Three bosons on a ring with a lattice of three wells

Three bosons (ħ = m = 1) move in the continuum on a ring of circumference 6, with −3 ≤ x ≤ 3, in the potential v(x) = −cos(πx). They have the softened dipolar repulsion w(r) = 0.5/(r² + 0.5625)^(3/2) along the chord r = (6/π)|sin(πΔx/6)|. E is the lowest level without flux. What does a flux Φ of half a quantum do?

Bounds, including those on w and one-particle levels, are rounded outwards (lower ones down, upper ones up). Tabulated gaps come from the printed numbers.

The lowest one-particle levels are:
Φ | orbital | free wavenumber | energy to first order in v | certified at least
0 | 1 | 0 | 0 + 0 | −0.100
0 | 2, 3 | ±(1/3)π | 0.548 + 0 ± 0 | 0.379, 0.379
0 | 4, 5 | ±(2/3)π | 2.193 + 0 ± 0 | 2.310, 2.310
½ | 1, 2 | ±(1/6)π | 0.137 + 0 ± 0 | 0.025, 0.025
Dropping w gives E ≥ −3 × 0.100 = −0.300, and w ≥ w(6/π) ≥ 0.057 for each of three pairs raises that to −0.129.

A preliminary trial state gives E ≤ 0.47. Bazley's inequality w ≥ P[P(w + c)⁻¹P]⁻¹P − c holds for any projection P and shift c > 0. If P keeps the orbital products with energy under the cutoff 0.47 + 3c, all others stay at or above 0.47, and a finite matrix gives the bound. Projected singly, the pairs in the orbitals (1,1,1), even or odd under exchange, would trade means for harmonic means:
pair | number | ⟨w⟩ | 1/⟨1/(w + 0.05)⟩ − 0.05
(1,1) even | 3 | 0.317 | 0.143
First order is about −0.300 + 3 × 0.317 ≈ 0.651. The cutoff 0.62 keeps three states and gives 0.129.

Rayleigh–Ritz gives upper bounds, and gaps are relative to w's effect, 0.768.
c | cutoff | states | lower | upper | gap | time
0.05 | 0.62 | 3 | 0.12 | 0.66 | 70% | 20 ms
0.7 | 2.57 | 12 | 0.435 | 0.483 | 6.3% | 20 ms
2 | 6.47 | 43 | 0.4640 | 0.4695 | 0.72% | 30 ms
5 | 15.47 | 138 | 0.46781 | 0.46834 | 0.069% | 40 ms
10 | 30.47 | 356 | 0.468173 | 0.468196 | 0.0030% | 70 ms
20 | 60.47 | 952 | 0.4681888 | 0.4681902 | 0.00018% | 0.42 s
So 0.4681888 ≤ E ≤ 0.4681902. Even without w, the enclosures of the orbital energies would leave a gap of 5.8×10⁻⁷.

The same method encloses the other state.
state | bound without w | main orbitals and weight | lower | upper | minus E
lowest level at Φ = ½ | 0.075 | degenerate | 0.742840 | 0.742852 | [0.2746498, 0.2746632]
The flux raises the ground state by between 0.2746498 and 0.2746632.

Other repulsions give:
w | ground state at Φ = 0 | at Φ = ½ | shift
0.05/(r² + 0.5625)^(3/2) | [−0.20647, −0.20646] | [0.16713, 0.16714] | [0.37359, 0.37361]
0.125/(r² + 0.5625)^(3/2) | [−0.07701, −0.07700] | [0.28510, 0.28511] | [0.36210, 0.36212]
0.25/(r² + 0.5625)^(3/2) | [0.12057, 0.12058] | [0.45458, 0.45459] | [0.33400, 0.33402]
0.75/(r² + 0.5625)^(3/2) | [0.77179, 0.77181] | [0.99702, 0.99703] | [0.22521, 0.22524]